Spin-1 Ising chain, with J₁, J₂, K₂, D and h

An infinite chain has spins S = 0 or ±1. The energy is the sum over i of w = J₁Sᵢ₋₁Sᵢ + J₂Sᵢ₋₂Sᵢ + K₂Sᵢ₋₂²Sᵢ² + DSᵢ² − hSᵢ. Bound the least energy per site, E₀, over all sequences, for (J₁, J₂, K₂, D, h) = (−2, 2, 1, 2, 2), (1, 3, 1, 1, 2) and (1, −1, −2, −2, 1).

A sequence is a walk v → v′ on 9 states, the last two symbols, and w(x) is the cost of appending x. For any function u, u(v′) − u(v) telescopes, so E₀ ≥ min [w + u(v′) − u(v)] over all steps. Any cycle's mean cost is an upper bound, and the best u reaches the minimum mean cycle.

For (−2, 2, 1, 2, 2), no step is cheaper than appending + to −+, so E₀ ≥ −2 − 2 + 1 + 2 − 2 = −3. Let fₖ(v) = min [w + fₖ₋₁(v′)], with f₀ = 0, be the least cost of k steps from v.

v | w(+) | w(0) | w(−) | f₁ | f₂ | f₃ | f₄
++ | 1 | 0 | 5 | 0 | 0 | 0 | −2
+0 | 3 | 0 | 3 | 0 | 0 | −2 | −2
+− | 5 | 0 | 1 | 0 | −1 | −3 | −3
0+ | −2 | 0 | 6 | −2 | −2 | −2 | −2
00 | 0 | 0 | 4 | 0 | −2 | −2 | −2
0− | 2 | 0 | 2 | 0 | −1 | −3 | −3
−+ | −3 | 0 | 9 | −3 | −3 | −3 | −3
−0 | −1 | 0 | 7 | −1 | −3 | −3 | −3
−− | 1 | 0 | 5 | 0 | −2 | −3 | −3

Cutting the walk into free pieces of k steps gives E₀ ≥ min fₖ/k = −3, −3/2, −1, −3/4. Karp's algorithm finds the cycle (++00), which gives E₀ ≤ −1/2, leaving gaps of 33%, 13%, 6.7%, 3.3%. Gaps are relative to the full range of the energy per site, from the minimum to the maximum mean cycle, 15/2. Take u = min [fₖ + (1/2)k] over k = 0 to 4. Then no excess Δ = w + u(v′) − u(v) + 1/2 is negative:

v | u | Δ(+) | Δ(0) | Δ(−)
++ | 0 | 3/2 | 0 | 4
+0 | −1/2 | 5/2 | 0 | 5/2
+− | −3/2 | 9/2 | 0 | 3/2
0+ | −3/2 | 0 | 3/2 | 13/2
00 | −1 | 0 | 1/2 | 4
0− | −3/2 | 3/2 | 0 | 5/2
−+ | −5/2 | 0 | 5/2 | 21/2
−0 | −2 | 0 | 3/2 | 8
−− | −3/2 | 1/2 | 0 | 11/2

Δ vanishes along 00 → 0+ → ++ → +0 → 00, which repeats (++00), so E₀ = (J₁ + 2D − 2h)/4 = −1/2. No other cycle ties. A cheapest fault, …(++00) 0 (++00)…, pays 1/2 on 00 → 00. Now vary J₂ alone. As E₀ is concave, certificates at the crossings and limits (not shown) prove the whole table.

a ground state | E₀ | range
(+) | J₂ − 1 | J₂ ≤ 1/2
(++00) | −1/2 | 1/2 ≤ J₂ ≤ 13/4
(++0−0) | (4 − 2J₂)/5 | 13/4 ≤ J₂ ≤ 11/3
(++−−) | 3 − J₂ | J₂ ≥ 11/3

For (1, 3, 1, 1, 2), no step is cheaper than appending + to −−, so E₀ ≥ −1 − 3 + 1 + 1 − 2 = −4.

v | w(+) | w(0) | w(−) | f₁ | f₂ | f₃ | f₄
++ | 4 | 0 | 0 | 0 | 0 | −3 | −4
+0 | 3 | 0 | 1 | 0 | −1 | −3 | −3
+− | 2 | 0 | 2 | 0 | −3 | −4 | −4
0+ | 0 | 0 | 2 | 0 | 0 | −1 | −3
00 | −1 | 0 | 3 | −1 | −1 | −1 | −2
0− | −2 | 0 | 4 | −2 | −4 | −4 | −4
−+ | −2 | 0 | 6 | −2 | −2 | −2 | −5
−0 | −3 | 0 | 7 | −3 | −3 | −3 | −4
−− | −4 | 0 | 8 | −4 | −6 | −6 | −6

So E₀ ≥ min fₖ/k = −4, −3, −2, −3/2. Karp's algorithm finds the cycle (++−−), which gives E₀ ≤ −1, leaving gaps of 33%, 22%, 11%, 5.6%. Gaps are relative to the full range, 9. Take u = min [fₖ + k] over k = 0 to 4. Then no excess Δ = w + u(v′) − u(v) + 1 is negative:

v | u | Δ(+) | Δ(0) | Δ(−)
++ | 0 | 5 | 1 | 0
+0 | 0 | 4 | 1 | 0
+− | −1 | 3 | 0 | 0
0+ | 0 | 1 | 1 | 2
00 | 0 | 0 | 1 | 2
0− | −2 | 0 | 1 | 3
−+ | −1 | 0 | 2 | 7
−0 | −2 | 0 | 3 | 8
−− | −4 | 0 | 3 | 9

Δ vanishes along −− → −+ → ++ → +− → −−, which repeats (++−−), so E₀ = K₂ + D − J₂ = −1. No other cycle ties. A cheapest fault, …(++−−) ++0−++−− (++−−)…, pays 1 on ++ → +0. Now vary J₂ alone.

a ground state | E₀ | range
(+) | 1 + J₂ | J₂ ≤ −2
(+0) | J₂/2 | −2 ≤ J₂ ≤ −2/3
(+00) | −1/3 | −2/3 ≤ J₂ ≤ 25/12
(++−0+0−) | (6 − 4J₂)/7 | 25/12 ≤ J₂ ≤ 8/3
(++−−) | 2 − J₂ | J₂ ≥ 8/3

For (1, −1, −2, −2, 1), no step is cheaper than appending + to +−, so E₀ ≥ −1 − 1 − 2 − 2 − 1 = −7.

v | w(+) | w(0) | w(−) | f₁ | f₂ | f₃ | f₄
++ | −5 | 0 | −3 | −5 | −10 | −15 | −22
+0 | −6 | 0 | −2 | −6 | −8 | −15 | −20
+− | −7 | 0 | −1 | −7 | −12 | −19 | −24
0+ | −2 | 0 | −2 | −2 | −9 | −14 | −21
00 | −3 | 0 | −1 | −3 | −5 | −12 | −17
0− | −4 | 0 | 0 | −4 | −9 | −16 | −21
−+ | −3 | 0 | −5 | −5 | −12 | −17 | −24
−0 | −4 | 0 | −4 | −4 | −8 | −13 | −20
−− | −5 | 0 | −3 | −5 | −10 | −17 | −22

So E₀ ≥ min fₖ/k = −7, −6, −19/3, −6. Karp's algorithm finds the cycle (+−), which gives E₀ ≤ −6, leaving gaps of 17%, 0, 5.6%, 0. Gaps are relative to the full range, 6. Take u = min [fₖ + 6k] over k = 0 to 4. Then no excess Δ = w + u(v′) − u(v) + 6 is negative:

v | u | Δ(+) | Δ(0) | Δ(−)
++ | 0 | 1 | 6 | 2
+0 | 0 | 0 | 6 | 4
+− | −1 | 0 | 7 | 6
0+ | 0 | 4 | 6 | 3
00 | 0 | 3 | 6 | 5
0− | 0 | 2 | 6 | 6
−+ | 0 | 3 | 6 | 0
−0 | 0 | 2 | 6 | 2
−− | 0 | 1 | 6 | 3

Δ vanishes along +− → −+ → +−, which repeats (+−), so E₀ = J₂ + K₂ + D − J₁ = −6. No other cycle ties. A cheapest fault, …(+−) ++− (+−)…, pays 3 on −+ → ++ and 2 on ++ → +−, or 5 in all. Now vary J₂ alone.

a ground state | E₀ | range
(+−) | J₂ − 5 | J₂ ≤ 1/4
(++−) | (−14 − J₂)/3 | 1/4 ≤ J₂ ≤ 1
(++−−) | −4 − J₂ | J₂ ≥ 1